Stability against breakup of a biexciton with hole masses 10 and 5 and electron masses 10 and 1 in a plane

Four point charges move in a continuous plane, with H = Σ pᵢ²/2mᵢ + Σᵢ<ⱼ qᵢqⱼ/rᵢⱼ and ħ = 1. Particles 1 to 4 have charges +1, −1, +1, −1 and masses 10, 10, 5, 1. E is the bottom of the spectrum, at zero total momentum. Labels such as 12 name groups of particles. Is there a bound state, and by how much?

All bounds are rounded outwards (lower ones down, upper ones up), with T and the required −V rounded up. Percentages come from the printed numbers and, except the first trial function's, are rounded down.

By the HVZ theorem the continuum starts at the lowest breakup into two fragments. A trial energy proves binding only against lower bounds on those. A fragment with no attraction counts as 0, and a pair with attraction −g/r and ν = 1/mᵢ + 1/mⱼ has −2g²/ν. Triples are bounded below by a verified local energy (Barta) or by their pairs. Upper bounds come from Gaussians or from their own breakups. Rounded outwards:
12: g = 1, ν = 0.2, energy −10
14: g = 1, ν = 1.1, energy [−1.8182, −1.8181]
23: g = 1, ν = 0.3, energy [−6.6667, −6.6666]
34: g = 1, ν = 1.2, energy [−1.6667, −1.6666]
123: [−10.1428, −10.0801], at least 0.80% below its pair 12
124: [−10.0140, −10.0000], not shown to be below its pair 12
134: [−2.1010, −2.0842], at least 14% below its pair 14
234: [−6.6807, −6.6666], not shown to be below its pair 23

The breakups are:
fragments | their charges | energy
12 + 34 | 0, 0 | [−11.6667, −11.6666]
123 + 4 | +1, −1 | [−10.1428, −10.0801]
124 + 3 | −1, +1 | [−10.0140, −10.0000]
14 + 23 | 0, 0 | [−8.4849, −8.4847]
234 + 1 | −1, +1 | [−6.6807, −6.6666]
134 + 2 | +1, −1 | [−2.1010, −2.0842]
13 + 24 | +2, −2 | 0
The lowest is 12 + 34.

A first trial function is exp(−Σ aᵢⱼrᵢⱼ²), with a₁₂ = 39, a₁₄ = 0.015, a₂₃ = 0.12, a₃₄ = 1.1 and the rest zero. Its kinetic energy is Σaν ≈ (39 × 0.2 + 0.015 × 1.1 + 0.12 × 0.3 + 1.1 × 1.2) ≈ 9.17. Each ⟨1/r⟩ is √(2π/Ω), where Ω is the pair's resistance in a network of conductances aᵢⱼ: Ω₁₂ = 0.02563, Ω₁₃ = 7.439, Ω₁₄ = 8.137, Ω₂₃ = 7.419, Ω₂₄ = 8.117, Ω₃₄ = 0.8982. The potential energy is −15.66 + 0.9190 − 0.8787 − 0.9203 + 0.8798 − 2.645 ≈ −18.31. The total, about −9.14, is 22% short of −11.6667.

Sums of such Gaussians, with every aᵢⱼ locally optimized as a random search adds terms, under a growing cap on their widths, give in ball arithmetic the upper bounds U. Margins are relative, and rounded down.
Gaussians | U | margin below −11.6667 | seconds
1 | −9.15 | −21.6% | 0.05
3 | −11.16 | −4.35% | 0.2
8 | −11.60 | −0.572% | 0.6
20 | −11.7021 | 0.303% | 1.3
60 | −11.7955 | 1.10% | 2.9
200 | −11.8060 | 1.19% | 9.4

U first passes −11.6667 with 20 Gaussians. The system is bound, by at least 0.139. A separate splitting of H into triples gives E ≥ −12.757, so the binding energy is at most 1.10.

In the last trial state (⟨1/r⟩ is rounded so as to raise the energy, and ⟨r⟩ is uncertified):
pairs | qᵢqⱼ | ⟨1/r⟩ | ⟨r⟩ | ⟨r⟩ of the pair alone
12 | −1 | 18.964 | 0.110 | 0.100
13 | +1 | 3.1723 | 0.607 | –
14 | −1 | 2.2877 | 0.815 | 0.550
23 | −1 | 4.3715 | 0.590 | 0.150
24 | +1 | 2.1642 | 0.818 | –
34 | −1 | 3.3250 | 0.594 | 0.600
Its potential energy is thus V ≤ −23.611, and its kinetic energy is found to be T ≤ 46.116/m₁ + 48.382/m₂ + 4.4066/m₃ + 1.4750/m₄. For other masses the same state, best dilated, gives E ≤ −V²/(4T). That proves binding if it's below each breakup whose fragments don't have opposite charges, since a 1/r tail binds any that do. For example:
change | T | E ≤ | those breakups ≥ | verdict
m₁ × 0.8 | 12.960 | −10.753 | −10.556 (12 + 34) | bound
m₁ × 1.25 | 10.884 | −12.805 | −12.778 (12 + 34) | bound
m₂ × 0.8 | 13.016 | −10.707 | −10.556 (12 + 34) | bound
m₂ × 1.25 | 10.839 | −12.858 | −12.778 (12 + 34) | bound
m₃ × 0.8 | 12.027 | −11.588 | −11.600 (12 + 34) | undecided
m₃ × 1.25 | 11.630 | −11.983 | −11.725 (12 + 34) | bound
m₄ × 0.8 | 12.175 | −11.447 | −11.380 (12 + 34) | bound
m₄ × 1.25 | 11.512 | −12.106 | −12.000 (12 + 34) | bound
At the original masses it's enough that −V ≥ 23.474 > √(4 × 11.807 × 11.6667). The repulsions add up to at most 5.337 and can only raise thresholds, so they could all be 2.5% stronger.